Raising a lower bound a few operators at a time: one C=O bond and one C–N σ bond of oxamide with its O6–C4–N5–H9 dihedral at 90°

Oxamide (C₂H₄N₂O₂, SMILES NC(=O)C(N)=O, with its heavy atoms numbered from the left), turned about its C4–N5 bond so that the dihedral O6–C4–N5–H9 is 90° (from 0°). Bond lengths in Å: C4–N5 1.34; C4–O6 1.21. We keep 6 electrons in 6 localized RHF/6-31G orbitals, and freeze the other 40. Filled in the mean field: 1 = σ(C4–O6), 2 = σ(C4–N5), 3 = π(C4–O6). Empty: 4 = π*(C4–O6), 5 = σ*(C4–N5), 6 = σ*(C4–O6).

Let a_p and b_p remove an up and a down electron from orbital p, and E_pq = a_p†a_q + b_p†b_q. Then H = Σ h_pq E_pq + ½ Σ (pq|rs) (E_pq E_rs − δ_qr E_ps) is defined by these rounded integrals, with h_pq = h_qp and (pq|rs) = (qp|rs) = (rs|pq). Any others are set to zero. That can drop small repulsion integrals, apart from their mean field, which we add to h. With that and the rounding, this H is only a model of the active space. Energies are in millihartree.
h11 = −4169, h22 = −3317, h33 = −3002, h44 = −2702, h55 = −2154, h66 = −2519, h12 = −90, h15 = −1, h16 = 83, h25 = −269, h26 = −64, h34 = 28, h45 = −3, h56 = −93
(11|11) = 901, (11|22) = 410, (11|33) = 624, (11|44) = 582, (11|55) = 453, (11|66) = 762, (22|22) = 794, (22|33) = 357, (22|44) = 455, (22|55) = 713, (22|66) = 445, (33|33) = 567, (33|44) = 524, (33|55) = 382, (33|66) = 569, (44|44) = 562, (44|55) = 477, (44|66) = 570, (55|55) = 698, (55|66) = 482, (66|66) = 705
(12|12) = 9, (13|13) = 72, (14|14) = 28, (15|15) = 16, (16|16) = 176, (23|23) = 10, (24|24) = 23, (25|25) = 167, (26|26) = 18, (34|34) = 162, (35|35) = 11, (36|36) = 31, (45|45) = 30, (46|46) = 43, (56|56) = 30
(11|12) = −2, (11|15) = −17, (11|16) = −92, (11|25) = 96, (11|26) = 31, (11|34) = −68, (11|56) = 5, (22|12) = 8, (22|15) = 24, (22|16) = 79, (22|25) = −38, (22|26) = −18, (22|34) = 103, (22|56) = 14, (33|15) = −7, (33|16) = −73, (33|25) = 67, (33|26) = 19, (33|34) = −90, (33|56) = 4, (44|12) = 3, (44|15) = −4, (44|25) = 88, (44|26) = 8, (44|34) = 7, (44|56) = −3, (55|12) = 6, (55|15) = 15, (55|16) = 80, (55|25) = −19, (55|26) = −14, (55|34) = 96, (55|56) = 6, (66|15) = −12, (66|16) = −50, (66|25) = 97, (66|26) = 20, (66|34) = −34
(12|15) = 10, (12|16) = 12, (12|25) = 9, (12|26) = 10, (12|34) = 8, (12|56) = 13, (13|14) = −8, (13|23) = 8, (13|24) = 14, (13|35) = 7, (13|36) = −7, (13|45) = 13, (13|46) = 48, (14|23) = 7, (14|24) = 9, (14|35) = 6, (14|36) = 28, (14|45) = 9, (14|46) = 5, (15|16) = 5, (15|25) = −5, (15|26) = 10, (15|34) = 5, (15|56) = 18, (16|25) = 30, (16|26) = −9, (16|34) = 129, (16|56) = −9, (23|24) = 15, (23|35) = 10, (23|36) = 7, (23|45) = 16, (23|46) = 8, (24|35) = 14, (24|36) = 8, (24|45) = 24, (24|46) = 14, (25|26) = 9, (25|34) = 29, (25|56) = −12, (26|34) = −11, (26|56) = 18, (34|56) = −8, (35|36) = 6, (35|45) = 16, (35|46) = 7, (36|45) = 8, (36|46) = 3, (45|46) = 13

E₀ is the lowest energy of this finite-basis H for 6 electrons with total spin 0. ⟨H⟩ is linear in the moments γ_pq = ⟨E_pq⟩ and Γ(pq|rs) = ⟨E_pq E_rs⟩ − δ_qr γ_ps, the spin-free one- and two-electron reduced density matrices (RDMs). As H is real, we can take the state to be real, with γ_pq = γ_qp and Γ(pq|rs) = Γ(rs|pq) = Γ(qp|sr). Minimizing ⟨H⟩ over all values of the moments that meet a chosen set of necessary conditions is a semidefinite program, and gives a lower bound (the variational 2-RDM method, or bootstrap).

Our operators are the excitations E_pq, the triplet excitations M_pq = √6 b_p†a_q, the singlet pairs S_pq = b_q a_p + b_p a_q, the triplet pairs T_pq = √6 a_q a_p, the hole pairs S† and T†, and c_p = √2 a_p and c†. The square roots only clear fractions. Averaging a state over all directions of its spin leaves γ and Γ unchanged, so we always do so, for trial states too. Then γ and Γ determine the averages of our operators' products. Normal ordering gives
⟨E_pq†E_rs⟩ = δ_pr γ_qs + Γ(qp|rs)
⟨M_pq†M_rs⟩ = 3δ_pr γ_qs − Γ(qp|rs) − 2Γ(qs|rp)
⟨S_pq†S_rs⟩ = Γ(pr|qs) + Γ(ps|qr)
⟨T_pq†T_rs⟩ = Γ(pr|qs) − Γ(ps|qr)
For holes, add 2δ_pq w_rs + 2δ_rs w_pq − δ_ps w_rq − δ_rq w_ps to each Γ(pq|rs), where w = δ − γ.

The N-representability conditions that we impose are:
- Sum rules, two for the number of electrons and one for the total spin: Σ γ_pp = 6, Σ_r Γ(pq|rr) = 5γ_pq and Σ_r Γ(pr|rq) = −γ_pq.
- Box bounds: 0 ≤ γ_pp ≤ 2, 0 ≤ Γ(pp|qq) ≤ 4, and any other γ is within ±1 and Γ within ±2.
- ⟨A†A⟩ ≥ 0 for each single operator A above.
- The square O†O has ⟨O†O⟩ ≥ 0 for every real combination O of the operators in a chosen basis, so that their moment matrix ⟨A†B⟩ is positive semidefinite. It has a block for each type of operator, and the constant 1 counts as type E. Complete blocks give the P (S, T), Q (S†, T†) and G (E, M) conditions.

This H is small enough to diagonalize, so we do that first. To make a trial state, we take the main kets of the exact lowest state, and optimize and round their amplitudes. This trial state, which we don't normalize, gives an upper bound. In its kets, pq creates the singlet pair a_p†b_q† + a_q†b_p†, and pp creates a_p†b_p†.
ψ = 500|11 22 33⟩ − 83|11 22 44⟩ − 33|11 33 55⟩ − 26|22 33 66⟩ + 16|11 22 34⟩ − 16|16 22 34⟩ + 10|13 22 46⟩ − 8|11 22 66⟩ + 7|11 23 45⟩ + 7|22 44 66⟩ + 6|11 44 55⟩ − 5|22 33 44⟩ − 4|11 33 44⟩ + 4|16 22 44⟩ − 3|11 24 36⟩ + 3|11 26 34⟩ − 3|11 33 56⟩ − 2|11 33 66⟩ + 2|12 33 56⟩ + 2|13 22 45⟩ − 2|16 25 33⟩ + |16 34 55⟩
Its energy is U ≈ −13403.698, and its correlation energy, counted from its first ket, is 72. The orbitals hold 1.99, 1.99, 1.93, 0.06, 0.01 and 0.01 electrons, each rounded separately. By the gap we mean U minus the lower bound, and by a gain or loss a rise or fall of the lower bound. We also solve with complete blocks beforehand, and use that bound and E₀ to judge our progress and decide when to stop.

We start from the 111 operators that come nearest to annihilating ψ, and add 8 by a quick search that, after each solve, takes the candidate with the highest estimated gain per operator. That gives this basis:
Block E: all but the constant, E11, E22, E33, E41, E42, E53, E61, E62 and E63
Block M: all but M51, M52, M53, M61, M62 and M63
Block S: all but S11, S12, S13, S22 and S23
Block S†: all but S44†, S45†, S46†, S55† and S56†
Block T: all but T12, T13 and T23
Block T†: all but T45†, T46† and T56†
Block c: c4, c5, c6
Block c†: c1†, c2†, c3†
The bound is then −13481.0.

At each step we look for single operators or small groups that would rule out the current minimizer, and shortlist them, mainly by cheap estimates that use ψ. We try each candidate by solving again, and keep the one that raises the bound most per operator. Those that we show or work through are picked afterwards: the winner, and a sample that favours large gains and violations. Choices are made before rounding, and ties or very near ties are broken arbitrarily. Gains, losses and computed bounds follow from the rounded gaps, so a very small gain or loss shows as zero. Moments, matrix entries, weights and other diagnostics are each rounded from unrounded values, so they can disagree in the last digits, or show as zero when small. Numbers are computed in floating point unless they are called proved. Proved bounds are rounded outwards, and the windows between them come from the printed numbers, as do percentages. By the minimizer we mean the optimal moments, taken near their analytic centre if they aren't unique.

In tables, O combines the new operators, and perhaps some already in the basis, so that its square has a negative average at the minimizer.

Steps 1 to 4, showing only what we keep:
step | gap | add | O | ⟨O†O⟩ | in ψ | gain
1 | 77.3 | E61 | E16 + 0.9 E34 + 0.3 E43 + 0.3 E61 | −0.16 | 0.082 | 29.7
2 | 47.6 | S22 | S55 + 0.2 S22 | −0.12 | 0.072 | 11.5
3 | 36.1 | S55† | S22† + 0.1 S55† | −0.060 | 0.0054 | 6.7
4 | 29.37 | M61 | M16 + 0.7 M25 − 0.1 M43 − 0.1 M61 | −0.073 | 0.056 | 4.85

The dual solution is a certificate: it writes ⟨H⟩ as the bound plus nonnegative terms, such as weighted squares. A term's slack is its value in ψ, so the slacks add up to the gap and show where the bound, or ψ, falls short. In a tight certificate, an operator's square can therefore have a large weight only if the operator nearly annihilates ψ. A certificate's split into squares isn't unique, so squares that we quote in different places can come from different splits. If a square averages to −v at the minimizer, forcing it up to zero should raise the bound by about kv²/2, where k is its stiffness. A new operator often gains more than that, since it allows other squares too. One extra solve gives the stiffness of every square: 1/k = gᵀ(∇²Φ)⁻¹g, where g is the gradient of that average with respect to the independent moments, and Φ = −μ Σ log det is the interior-point solver's barrier, summed over the blocks and scalar inequalities, at the central path's point with μ = gap/200.

Step 5. The gap is 24.52. We try 27 candidates, and show 11.
Terms with most slack, taking at most one from each block: the square of M14 + 0.59 M24 + 0.54 M36 + 0.47 M13 + … with weight 44 has 2.6; the square of E16 + 0.44 E34 + 0.18 E43 + 0.16 E25 + … with weight 473 has 2.5.
(a) The minimizer has Γ(24|35) = −0.19 (−0.03 in ψ; coefficient 28 in ⟨H⟩, counting every term with this moment) and Γ(25|25) = −0.21 (−0.13 in ψ; coefficient 167 in ⟨H⟩). For A = M25, B = M34, C = M43 and D = M52,
⟨A†A⟩ = 3γ55 − 2Γ(22|55) − Γ(25|52) = 0.072
⟨A†B⟩ = −2Γ(23|45) − Γ(25|43) = 0.065, ⟨B†B⟩ = 3γ44 − 2Γ(33|44) − Γ(34|43) = 0.185
⟨A†C⟩ = −2Γ(24|35) − Γ(25|34) = 0.40, ⟨B†C⟩ = −3Γ(34|34) = 1.01, ⟨C†C⟩ = 3γ33 − 2Γ(33|44) − Γ(34|43) = 5.69
⟨A†D⟩ = −3Γ(25|25) = 0.62, ⟨B†D⟩ = −2Γ(24|35) − Γ(25|34) = 0.40, ⟨C†D⟩ = −2Γ(23|45) − Γ(25|43) = 0.07, ⟨D†D⟩ = 3γ22 − 2Γ(22|55) − Γ(25|52) = 5.93
So O = A + B − 0.2C − 0.2D has ⟨O†O⟩ = −0.11, against 0.10 in ψ.
Adding M52 would give the enlarged matrix the lowest eigenvalue −0.084, whose eigenvector's square has stiffness 820, which suggests a gain of 2.9. It gains 3.71.
(b) The minimizer has Γ(14|14) = −0.13 (−0.02 in ψ; coefficient 28 in ⟨H⟩) and Γ(33|33) = 1.899 (1.924 in ψ). For A = S11†, B = S33† and C = S44†,
⟨A†A⟩ = 4 − 4γ11 + 2Γ(11|11) = 0.022
⟨A†B⟩ = 2Γ(13|13) = 0.013, ⟨B†B⟩ = 4 − 4γ33 + 2Γ(33|33) = 0.124
⟨A†C⟩ = 2Γ(14|14) = −0.26, ⟨B†C⟩ = 2Γ(34|34) = −0.67, ⟨C†C⟩ = 4 − 4γ44 + 2Γ(44|44) = 3.81
So O = A + B + 0.2C has ⟨O†O⟩ = −0.048, against 0.021 in ψ.
Adding S44† would give eigenvalue −0.077 and stiffness 830, so we expect 2.5. It gains 3.44.
Gains from other candidates: E11 → 1.77; E11 and E22 → 8.20; E42 → 0.89; E53 → 0.77; E63 → 0.53; M63 → 2.67; S11 → 2.00; S12 → 0.21; S23 → 0.99.
We keep E11 and E22. The sum E22 + E55 counts the electrons in σ(C4–N5) and σ*(C4–N5) together, and that number fluctuates much less than its parts: its variance is 0.00085 in ψ, against 0.019 for E22 alone. The new certificate has E22 in the square of E16 + 0.64 E55 − 0.6 E11 + 0.58 E22 + …, with weight 196.

Step 6. The gap is 16.32. We try 24 candidates, and show 9.
(a) The minimizer has Γ(14|14) = −0.12 (−0.02 in ψ; coefficient 28 in ⟨H⟩) and Γ(36|36) = −0.10 (−0.03 in ψ; coefficient 31 in ⟨H⟩). For A = S11†, B = S33†, C = S44† and D = S66†,
⟨A†A⟩ = 4 − 4γ11 + 2Γ(11|11) = 0.020
⟨A†B⟩ = 2Γ(13|13) = 0.001, ⟨B†B⟩ = 4 − 4γ33 + 2Γ(33|33) = 0.100
⟨A†C⟩ = 2Γ(14|14) = −0.24, ⟨B†C⟩ = 2Γ(34|34) = −0.64, ⟨C†C⟩ = 4 − 4γ44 + 2Γ(44|44) = 3.86
⟨A†D⟩ = 2Γ(16|16) = −0.25, ⟨B†D⟩ = 2Γ(36|36) = −0.20, ⟨C†D⟩ = 2Γ(46|46) = 0.03, ⟨D†D⟩ = 4 − 4γ66 + 2Γ(66|66) = 3.93
So O = A + B + 0.2C + 0.1D has ⟨O†O⟩ = −0.13, against 0.007 in ψ.
Adding S44† would give eigenvalue −0.076 and stiffness 1100, so we expect 3.2. It gains 3.43.
(b) The minimizer has Γ(36|36) = −0.101 (−0.03 in ψ; coefficient 31 in ⟨H⟩), Γ(16|16) = −0.127 (−0.104 in ψ; coefficient 176 in ⟨H⟩), Γ(11|11) = 1.97, Γ(13|13) = 0.00, Γ(33|33) = 1.91 and Γ(66|66) = 0.0091. For O = S66 + 0.06 S11 + 0.05 S33,
⟨O†O⟩ = 2Γ(66|66) + 0.0072Γ(11|11) + 0.005Γ(33|33) + 0.24Γ(16|16) + 0.2Γ(36|36) + 0.012Γ(13|13) = 0.0182 + 0.0142 + 0.0096 − 0.0305 − 0.0202 + 0.0000 = −0.0087, against 0.0050 in ψ.
Adding S11 would give eigenvalue −0.031 and stiffness 4200, so we expect 2.0. It gains 1.84.
Gains from other candidates: the constant → 1.09; E42 → 1.60; M52 → 2.99; M53 → 0.25; M62 → 0.42; M63 → 2.12; S45† → 0.18.
We keep S44†, which puts a singlet pair into π*(C4–O6). To see why S33† and S44† go together, note that S33†|11 22 44⟩ = S44†|11 22 33⟩. These kets have amplitudes −83 and 500 in ψ, so they cancel in S33† + 0.17 S44†. Its square averages to 0.0017 in ψ, against 0.11 for S33† alone. The new certificate has S44† in the square of S33† + 0.92 S11† − 0.48 S34† + 0.18 S44† + …, with weight 39, and its cross terms with S44† supply 28 of the coefficient 162 of Γ(34|34) in ⟨H⟩.

Step 7. The gap is 12.89. We try 25 candidates, and show 12.
Slack in each block or other part of the certificate, leaving out any that rounds to zero: E 4.7, M 3.7, S 1.5, S† 2.1, T 0.3, T† 0.6.
Terms with most slack: the square of M16 + 0.68 M25 + 0.61 M34 + 0.38 M26 + … with weight 54 has 2.0; the square of E16 + 0.48 E34 + 0.39 E25 − 0.33 E11 + … with weight 381 has 1.0; the square of S34† + 0.8 S25† + 0.71 S16† + 0.69 S26† + … with weight 51 has 1.0.
(a) The minimizer has Γ(24|35) = −0.16 (−0.03 in ψ; coefficient 28 in ⟨H⟩) and Γ(24|36) = −0.12 (−0.03 in ψ; coefficient 16 in ⟨H⟩). For A = E35, B = E36 and C = E42,
⟨A†A⟩ = γ55 + Γ(35|53) = 0.004
⟨A†B⟩ = γ56 + Γ(35|63) = −0.002, ⟨B†B⟩ = γ66 + Γ(36|63) = 0.002
⟨A†C⟩ = Γ(24|35) = −0.16, ⟨B†C⟩ = Γ(24|36) = −0.12, ⟨C†C⟩ = γ22 + Γ(24|42) = 1.92
So O = A + 0.9B + 0.1C has ⟨O†O⟩ = −0.032, against 0.011 in ψ.
Adding E42 would give eigenvalue −0.021 and stiffness 5300, so we expect 1.2. It gains 2.21.
(b) The minimizer has Γ(24|35) = −0.16 (−0.03 in ψ; coefficient 28 in ⟨H⟩). For A = M25, B = M34, C = M43 and D = M52,
⟨A†A⟩ = 3γ55 − 2Γ(22|55) − Γ(25|52) = 0.050
⟨A†B⟩ = −2Γ(23|45) − Γ(25|43) = 0.047, ⟨B†B⟩ = 3γ44 − 2Γ(33|44) − Γ(34|43) = 0.171
⟨A†C⟩ = −2Γ(24|35) − Γ(25|34) = 0.33, ⟨B†C⟩ = −3Γ(34|34) = 0.92, ⟨C†C⟩ = 3γ33 − 2Γ(33|44) − Γ(34|43) = 5.78
⟨A†D⟩ = −3Γ(25|25) = 0.54, ⟨B†D⟩ = −2Γ(24|35) − Γ(25|34) = 0.33, ⟨C†D⟩ = −2Γ(23|45) − Γ(25|43) = 0.05, ⟨D†D⟩ = 3γ22 − 2Γ(22|55) − Γ(25|52) = 5.95
So O = A + 0.7B − 0.2C − 0.1D has ⟨O†O⟩ = −0.052, against 0.035 in ψ.
Adding M52 would give eigenvalue −0.067 and stiffness 1300, so we expect 2.9. It gains 3.57.
Gains from other candidates: E53 → 0.53; E63 → 0.52; M63 → 0.67; S11 → 0.85; S23 → 0.83; S45† → 0.40; S46† → 0.32; S56† → 0.89; T45† → 0.09; T46† → 0.15.
We keep M52, which moves an electron from σ(C4–N5) to σ*(C4–N5) and flips its spin. Note that M25|11 33 55⟩ = −M52|11 22 33⟩. These kets have amplitudes −33 and 500 in ψ, so they cancel in M25 − 0.066 M52. Its square averages to 0.0016 in ψ, against 0.027 for M25 alone.

Step 8. The gap is 9.32. We try 27 candidates, and show 8.
Terms with most slack: the square of E16 + 0.45 E34 + 0.29 E25 − 0.29 E11 + … with weight 465 has 1.1; the square of S25† + 0.77 S34† + 0.64 S26† + 0.52 S16† + … with weight 88 has 1.0.
(a) The minimizer has Γ(24|36) = −0.11 (−0.03 in ψ; coefficient 16 in ⟨H⟩). For A = E36, B = E35 and C = E42,
⟨A†A⟩ = γ66 + Γ(36|63) = 0.003
⟨A†B⟩ = γ56 + Γ(35|63) = −0.003, ⟨B†B⟩ = γ55 + Γ(35|53) = 0.005
⟨A†C⟩ = Γ(24|36) = −0.112, ⟨B†C⟩ = Γ(24|35) = −0.04, ⟨C†C⟩ = γ22 + Γ(24|42) = 1.92
So O = A + 0.5B + 0.07C has ⟨O†O⟩ = −0.0078, against 0.0052 in ψ.
Adding E42 would give eigenvalue −0.0081 and stiffness 12000, so we expect 0.39. It gains 0.73.
(b) The minimizer has Γ(46|46) = 0.0027 (0.0061 in ψ; coefficient 43 in ⟨H⟩), Γ(36|36) = −0.047 (−0.031 in ψ; coefficient 31 in ⟨H⟩), Γ(14|14) = −0.043 (−0.020 in ψ; coefficient 28 in ⟨H⟩), Γ(11|11) = 1.97, Γ(13|13) = 0.01, Γ(16|16) = −0.116, Γ(33|33) = 1.92, Γ(34|34) = −0.313, Γ(44|44) = 0.057 and Γ(66|66) = 0.0066. For O = S66 + 0.6 S44 + 0.1 S33 + 0.07 S11,
⟨O†O⟩ = 2Γ(66|66) + 0.72Γ(44|44) + 0.02Γ(33|33) + 0.0098Γ(11|11) + 2.4Γ(46|46) + 0.4Γ(36|36) + 0.28Γ(16|16) + 0.24Γ(34|34) + 0.168Γ(14|14) + 0.028Γ(13|13) = 0.1119 (diagonal) − 0.1269 (cross terms) = −0.0150, against 0.0021 in ψ.
Adding S11 would give eigenvalue −0.015 and stiffness 6600, so we expect 0.74. It gains 0.78.
Gains from other candidates: the constant → 0.60; M63 → 0.43; S46† → 0.27; T45† → 0.09; T45† and T46† → 0.18; T46† → 0.08.
We keep S11, which takes a singlet pair from σ(C4–O6). Note that S66|22 33 66⟩ = S11|11 22 33⟩. These kets have amplitudes −26 and 500 in ψ, so they cancel in S66 + 0.052 S11. Its square averages to 0.0012 in ψ, against 0.012 for S66 alone. The new certificate has S11 in the square of S66 + 0.45 S44 + 0.39 S55 + 0.06 S11 + …, with weight 61, and its cross terms with S11 supply 6.1 of the coefficient 16 of Γ(15|15) in ⟨H⟩.

Step 9. The gap is 8.54. We try 26 candidates, and show 8.
(a) The minimizer has Γ(44|55) = 0.008 (0.001 in ψ) and Γ(33|55) = 0.022 (0.018 in ψ). For A = E22, B = E33, C = E44 and D = E55,
⟨A†A⟩ = γ22 + Γ(22|22) = 3.971
⟨A†B⟩ = Γ(22|33) = 3.8472, ⟨B†B⟩ = γ33 + Γ(33|33) = 3.851
⟨A†C⟩ = Γ(22|44) = 0.1249, ⟨B†C⟩ = Γ(33|44) = 0.0076, ⟨C†C⟩ = γ44 + Γ(44|44) = 0.126
⟨A†D⟩ = Γ(22|55) = 0.0005, ⟨B†D⟩ = Γ(33|55) = 0.0224, ⟨C†D⟩ = Γ(44|55) = 0.0076, ⟨D†D⟩ = γ55 + Γ(55|55) = 0.026
So O = A − B − C + D has ⟨O†O⟩ = −0.014, against 0.0029 in ψ.
Adding E33 would give eigenvalue −0.0073 and stiffness 11000, so we expect 0.29. It gains 0.71.
(b) The minimizer has Γ(24|36) = −0.11 (−0.03 in ψ; coefficient 16 in ⟨H⟩). For A = E36, B = E35 and C = E42,
⟨A†A⟩ = γ66 + Γ(36|63) = 0.002
⟨A†B⟩ = γ56 + Γ(35|63) = −0.002, ⟨B†B⟩ = γ55 + Γ(35|53) = 0.005
⟨A†C⟩ = Γ(24|36) = −0.114, ⟨B†C⟩ = Γ(24|35) = −0.05, ⟨C†C⟩ = γ22 + Γ(24|42) = 1.92
So O = A + 0.4B + 0.07C has ⟨O†O⟩ = −0.0082, against 0.0054 in ψ.
Adding E42 would give eigenvalue −0.0084 and stiffness 13000, so we expect 0.46. It gains 0.77.
Gains from other candidates: the constant → 0.71; M53 → 0.07; M63 → 0.25; S13 and S23 → 0.15; S45† and S46† → 0.40; T45† → 0.08.
We keep E42, which moves an electron from σ(C4–N5) to π*(C4–O6).

Step 10. The gap is 7.77. We try 24 candidates, and show 9.
The off-diagonal moments that lower the minimizer's energy most, relative to ψ, are Γ(16|34) = −0.181 (−0.162 in ψ; coefficient 258 in ⟨H⟩), Γ(16|22) = −0.037 (−0.015 in ψ; coefficient 158 in ⟨H⟩) and Γ(33|34) = 0.081 (0.061 in ψ; coefficient −180 in ⟨H⟩).
add | lowest eigenvector of the enlarged matrix | eigenvalue −v | eigenvector's square in ψ | k | kv²/2 | gain
1 | 0.6 E34 + 0.2 E16 + 0.2 E55 − 0.7 + … | −0.0015 | 0.0011 | 360000 | 0.41 | 0.83
E33 | 0.5 E33 − 0.5 E34 + 0.4 E44 − 0.3 E22 + … | −0.0084 | 0.0018 | 11000 | 0.39 | 0.83
E53 | 0.9 E14 + 0.3 E36 + 0.1 E24 + 0.06 E53 + … | −0.0053 | 0.0063 | 11000 | 0.15 | 0.33
M63 | 0.9 M14 + 0.3 M35 + 0.2 M36 − 0.06 M63 + … | −0.016 | 0.0050 | 2300 | 0.29 | 0.27
S13 | 0.7 S45 + 0.6 S46 + 0.2 S36 + 0.09 S13 + … | −0.0034 | 0.0049 | 6100 | 0.04 | 0.05
S46† | S13† + 0.09 S14† + 0.09 S46† − 0.06 S36† + … | −0.0067 | 0.0013 | 9800 | 0.22 | 0.26
S56† | 0.6 S22† + 0.6 S33† + 0.5 S12† + 0.04 S56† + … | −0.0030 | 0.0023 | 20000 | 0.09 | 0.17
T45†, T46† | T13† + 0.2 T23† + 0.1 T14† + 0.07 T36† + … | −0.0047 | 0.0040 | 12000 | 0.13 | 0.17
T46† | T13† + 0.2 T23† + 0.09 T14† − 0.024 T46† + … | −0.0022 | 0.0015 | 19000 | 0.05 | 0.07
We keep the constant.

Step 11. The gap is 6.94. We try 21 candidates, and show 8.
Slack by part: E 3.8, M 1.6, S 0.3, S† 0.8, T 0.1, T† 0.3.
(a) The minimizer has Γ(35|36) = −0.04 (0.00 in ψ; coefficient 12 in ⟨H⟩) and Γ(33|66) = 0.0210 (0.0192 in ψ). For A = M36, B = M41 and C = M53,
⟨A†A⟩ = 3γ66 − 2Γ(33|66) − Γ(36|63) = 0.0224
⟨A†B⟩ = −Γ(14|36) − 2Γ(16|34) = 0.344, ⟨B†B⟩ = 3γ11 − 2Γ(11|44) − Γ(14|41) = 5.75
⟨A†C⟩ = −3Γ(35|36) = 0.130, ⟨B†C⟩ = −2Γ(13|54) − Γ(14|53) = 0.01, ⟨C†C⟩ = 3γ33 − 2Γ(33|55) − Γ(35|53) = 5.76
So O = A − 0.06B − 0.02C has ⟨O†O⟩ = −0.0011, against 0.0056 in ψ.
Adding M53 would give eigenvalue −0.0049 and stiffness 2700, so we expect 0.03. It gains 0.03.
(b) The minimizer has Γ(11|44) = 0.133 (0.120 in ψ). For A = M14 and B = M63,
⟨A†A⟩ = 3γ44 − 2Γ(11|44) − Γ(14|41) = 0.012
⟨A†B⟩ = −Γ(14|36) − 2Γ(16|34) = 0.34, ⟨B†B⟩ = 3γ33 − 2Γ(33|66) − Γ(36|63) = 5.76
So O = A − 0.06B has ⟨O†O⟩ = −0.0081, against 0.0023 in ψ.
Adding M63 would give eigenvalue −0.017 and stiffness 2300, so we expect 0.33. It gains 0.31.
(c) The minimizer has Γ(11|33) = 3.832 (3.851 in ψ) and Γ(13|31) = −1.911 (−1.919 in ψ; coefficient 72 in ⟨H⟩). For A = T13†, B = T46† and C = T45†,
⟨A†A⟩ = 6 − 3γ11 − 3γ33 + Γ(11|33) − Γ(13|31) = 0.0038
⟨A†B⟩ = Γ(14|36) − Γ(16|34) = 0.178, ⟨B†B⟩ = 6 − 3γ44 − 3γ66 + Γ(44|66) − Γ(46|64) = 5.75
⟨A†C⟩ = Γ(14|35) − Γ(15|34) = −0.13, ⟨B†C⟩ = −3γ56 + Γ(44|56) − Γ(45|64) = 0.00, ⟨C†C⟩ = 6 − 3γ44 − 3γ55 + Γ(44|55) − Γ(45|54) = 5.76
So O = A − 0.03B + 0.02C has ⟨O†O⟩ = −0.0046, against 0.0038 in ψ.
Adding T45† and T46† would give eigenvalue −0.0056 and stiffness 9300, so we expect 0.15. They gain 0.13, and separately they gain 0.05 and 0.05.
Gains from other candidates: E53 → 0.56; M51 → 0.24; M62 → 0.15; S45† and S46† → 0.47; S46† → 0.23.
We keep E53, which moves an electron from π(C4–O6) to σ*(C4–N5).

Step 12. The gap is 6.38. We try 19 candidates, and show 6.
Terms with most slack: the square of E22 + 0.96 E55 + 0.92 E16 − 1.67 + … with weight 222 has 1.0; the square of M25 − 0.81 M66 − 0.69 M11 − 0.62 M44 + … with weight 88 has 0.6.
add | eigenvector | −v | in ψ | k | kv²/2 | gain
E41 | 0.6 E46 + 0.6 E35 + 0.4 E24 + 0.04 E41 + … | −0.0025 | 0.0031 | 36000 | 0.11 | 0.25
E62 | 0.8 E34 − 0.4 E25 + 0.3 E16 − 0.03 E62 + … | −0.0021 | 0.0021 | 74000 | 0.16 | 0.44
M63 | 0.9 M14 + 0.3 M36 + 0.2 M24 − 0.06 M63 + … | −0.013 | 0.0044 | 2300 | 0.19 | 0.20
S23 | S45 − 0.2 S46 + 0.1 S36 + 0.04 S23 + … | −0.00023 | 0.00086 | 9600 | <0.01 | 0.00
S46† | S13† + 0.2 S24† + 0.09 S23† + 0.09 S46† + … | −0.0085 | 0.0014 | 7200 | 0.26 | 0.23
T13, T23 | 0.7 T46 − 0.7 T45 + 0.2 T36 + 0.04 T14 + … | −0.0025 | 0.0016 | 4500 | 0.01 | 0.02
We keep E62, which moves an electron from σ(C4–N5) to σ*(C4–O6).

Step 13. The gap is 5.94. We try 18 candidates, and show 9.
(a) The minimizer has Γ(11|33) = 3.829 (3.851 in ψ). For A = S13† and B = S46†,
⟨A†A⟩ = 2 − γ11 − γ33 + Γ(11|33) + Γ(13|31) = 0.007
⟨A†B⟩ = Γ(14|36) + Γ(16|34) = −0.171, ⟨B†B⟩ = 2 − γ44 − γ66 + Γ(44|66) + Γ(46|64) = 1.93
So O = A + 0.1B has ⟨O†O⟩ = −0.0079, against 0.0020 in ψ.
Adding S46† would give eigenvalue −0.0086 and stiffness 6700, so we expect 0.25. It gains 0.22.
(b) The minimizer has Γ(14|35) = −0.05 (−0.01 in ψ; coefficient 12 in ⟨H⟩) and Γ(24|35) = −0.050 (−0.027 in ψ; coefficient 28 in ⟨H⟩). For A = E35, B = E24, C = E42 and D = E41,
⟨A†A⟩ = γ55 + Γ(35|53) = 0.0019
⟨A†B⟩ = Γ(24|53) = 0.0001, ⟨B†B⟩ = γ44 + Γ(24|42) = 0.0047
⟨A†C⟩ = Γ(24|35) = −0.050, ⟨B†C⟩ = Γ(24|24) = −0.051, ⟨C†C⟩ = γ22 + Γ(24|42) = 1.92
⟨A†D⟩ = Γ(14|35) = −0.049, ⟨B†D⟩ = Γ(14|24) = −0.030, ⟨C†D⟩ = γ12 + Γ(14|42) = 0.00, ⟨D†D⟩ = γ11 + Γ(14|41) = 1.91
So O = A + 0.5B + 0.04C + 0.03D has ⟨O†O⟩ = −0.0019, against 0.0028 in ψ.
Adding E41 would give eigenvalue −0.0028 and stiffness 28000, so we expect 0.11. It gains 0.28.
(c) The minimizer has Γ(11|44) = 0.138 (0.120 in ψ). For A = M14 and B = M63,
⟨A†A⟩ = 3γ44 − 2Γ(11|44) − Γ(14|41) = 0.011
⟨A†B⟩ = −Γ(14|36) − 2Γ(16|34) = 0.34, ⟨B†B⟩ = 3γ33 − 2Γ(33|66) − Γ(36|63) = 5.76
So O = A − 0.06B has ⟨O†O⟩ = −0.0091, against 0.0023 in ψ.
Adding M63 would give eigenvalue −0.014 and stiffness 2200, so we expect 0.22. It gains 0.20.
Gains from other candidates: M62 → 0.06; S12 → 0.03; S13 and S23 → 0.03; S45† → 0.01; T13 → 0.00; T46† → 0.04.
We keep E41, which moves an electron from σ(C4–O6) to π*(C4–O6).

With 14 operators added, the bound is −13409.36 and the gap is 5.66. We stop here, because little is left to gain in this way.

To judge what completing one block would gain, we can add up kv²/2 over the negative eigenvectors that it would have at the last minimizer:
block | lowest eigenvalue | Σ kv²/2 | gain
E | −0.0029 | 0.09 | 0.18
M | −0.016 | 0.29 | 0.35
S | −0.0023 | 0.03 | 0.04
S† | −0.012 | 0.35 | 0.37
T | −0.0017 | 0.01 | 0.01
T† | −0.0028 | 0.04 | 0.05
Completing every block, which gives all of P, Q and G, would leave a gap of 5.04. Adding the T1 and T2 conditions as well, ⟨O†O + OO†⟩ ≥ 0 for every cubic O, would leave 0.790.

To see which of the first 12 choices still matter, we take each out of the final basis in turn:
operators | gain when added | loss if removed now
E61 | 29.7 | 19.33
S22 | 11.5 | 0.72
S55† | 6.7 | 0.61
M61 | 4.85 | 3.41
E11, E22 | 8.20 | 8.16
S44† | 3.43 | 1.70
M52 | 3.57 | 1.90
S11 | 0.78 | 0.92
E42 | 0.77 | 1.10
1 | 0.83 | 1.10
E53 | 0.56 | 0.42
E62 | 0.44 | 0.47

The sum-of-squares certificate for the conditions that we chose, rounded to rational numbers and verified in exact arithmetic, proves E₀ ≥ −13409.36. These are some of its main squares:
weight | operator | slack
674 | E16 + 0.24 E34 + 0.19 E22 − 0.24 + … | 0.4
286 | E22 + 0.97 E55 + 0.45 E34 − 1.73 + … | 0.6
154 | M25 − 0.27 M44 − 0.24 M66 − 0.24 M33 + … | 0.4
127 | M66 + 0.94 M11 + 0.73 M44 + 0.53 M33 + … | 0.5
125 | E34 + 0.45 E66 + 0.34 E11 − 0.75 + … | 0.4
95 | M16 + 0.43 M34 + 0.16 M33 + 0.11 M22 + … | 0.2
Since E16 puts an electron into the nearly full σ(C4–O6), it nearly annihilates ψ, and its square averages to only 0.020 there.

With the trial state, we have proved −13409.36 ≤ E₀ ≤ −13403.69, a window of 5.67, or 7.9% of ψ's correlation energy. Our earlier diagonalization gave E₀ ≈ −13404.41, so the lower bound is off by 4.95 and the upper by 0.72.